The one-dimensional exponential model of H₄

Four electrons on a continuous line repel by w(r) = exp(−r/3), in atomic units. Fixed nuclei of charges 1, 1, 1 and 1 at x = −3.75, −2.25, −0.25 and 3.75 attract each with v(x) = −exp(−|x + 3.75|/3) − exp(−|x + 2.25|/3) − exp(−|x + 0.25|/3) − exp(−|x − 3.75|/3). E is the lowest singlet. Nuclear repulsion is not included.

Bounds, including those on v and orbital energies, are rounded outwards (lower ones down, upper ones up). Gaps come from the printed numbers.

Cutting the line at ±15 with Neumann conditions can only lower E, and v ≥ −0.048 outside. With one, two, three or four electrons out there, their repulsion dropped and the rest bounded as below, the energy is at least −4.182 − 0.048 = −4.230, −3.331 − 2 × 0.048 = −3.427, −1.974 − 3 × 0.048 = −2.118 or −4 × 0.048 = −0.192. So a lower bound for |x| < 15 holds on the whole line, up to −4.230.

At the nuclei, v(−3.75) = −1 − exp(−0.5) − exp(−7/6) − exp(−2.5) = −2.000, v(−2.25) = −exp(−0.5) − 1 − exp(−2/3) − exp(−2) = −2.255, v(−0.25) = −exp(−7/6) − exp(−2/3) − 1 − exp(−4/3) = −2.088 and v(3.75) = −exp(−2.5) − exp(−2) − exp(−4/3) − 1 = −1.481. Inside the cuts, orbitals 1 to 6 have energies of at least −1.974, −1.614, −1.299, −1.101, −0.826, −0.599. Dropping w gives E ≥ −2 × 1.974 − 2 × 1.614 = −7.176.

A preliminary trial state gives E ≤ −4.63. Bazley's inequality w ≥ P[P(w + c)⁻¹P]⁻¹P − c holds for any projection P and shift c > 0. If P keeps the orbital products with energy under the cutoff −4.63 + 6c, all others stay at or above −4.63, and a finite matrix gives the bound. Projected singly, the pairs in the orbitals (1,1,2,2), even or odd under exchange, would trade means for harmonic means:
pair | number | ⟨w⟩ | 1/⟨1/(w + 0.02)⟩ − 0.02
(1,1) even | 1 | 0.677 | 0.608
(1,2) odd | 3 | 0.551 − 0.115 ≈ 0.436 | 0.379
(1,2) even | 1 | 0.551 + 0.115 ≈ 0.666 | 0.583
(2,2) even | 1 | 0.530 | 0.389
First order is about −7.176 + 0.677 + 3 × 0.436 + 0.666 + 0.530 ≈ −3.995. The cutoff −4.51 keeps 191 singlets and gives −4.647. The best trial state's main configurations in the first eight orbitals have these uncertified weights.
orbitals | energy | in that matrix's lowest state | in the best trial state
(1,1,2,4) | −2 × 1.974 − 1.614 − 1.101 = −6.663 | 0.3367 | 0.3350
(1,1,2,3) | −2 × 1.974 − 1.614 − 1.299 = −6.861 | 0.2624 | 0.2613
(1,1,2,2) | −2 × 1.974 − 2 × 1.614 = −7.176 | 0.1032 | 0.1025
(1,1,2,5) | −2 × 1.974 − 1.614 − 0.826 = −6.388 | 0.0507 | 0.0497
(1,2,2,3) | −1.974 − 2 × 1.614 − 1.299 = −6.501 | 0.0462 | 0.0458
(1,2,3,3) | −1.974 − 1.614 − 2 × 1.299 = −6.186 | 0.0305 | 0.0313
(1,1,2,6) | −2 × 1.974 − 1.614 − 0.599 = −6.161 | 0.0308 | 0.0305
all others | – | 0.1395 | 0.1439

Rayleigh–Ritz with walls at ±15 gives upper bounds, and gaps are relative to w's effect, 2.54.
c | cutoff | Neumann states | lower | upper | gap | time
0.02 | −4.51 | 191 | −4.6461 | −4.6396 | 0.26% | 0.15 s
0.15 | −3.73 | 533 | −4.6434 | −4.6407 | 0.11% | 0.34 s
0.3 | −2.83 | 1430 | −4.6425 | −4.6410 | 0.059% | 1.5 s
So −4.6425 ≤ E ≤ −4.6410. Removing electrons in turn (the least spin is lowest, by Lieb–Mattis) leaves H₄⁺ in [−4.18073, −4.18001], costing 0.46027 to 0.46249, then H₄²⁺ in [−3.33004, −3.33002], costing 0.84997 to 0.85071, then H₄³⁺ in [−1.97399, −1.97398], costing 1.35603 to 1.35606.

Moving the four nuclei gives:
spacings | nuclear repulsion | that plus E
0.5, 1, 3 | 3.0242 | [−2.5088, −2.5056]
1, 1.5, 3.5 | 2.3933 | [−2.6708, −2.6681]
1.5, 2, 4 | 1.91237 | [−2.7302, −2.7286]
2, 2.5, 4.5 | 1.5410 | [−2.7412, −2.7391]
3, 3.5, 5.5 | 1.0218 | [−2.7088, −2.7076]
So along this path the total has a local minimum between (1.5, 2, 4) and (3, 3.5, 5.5).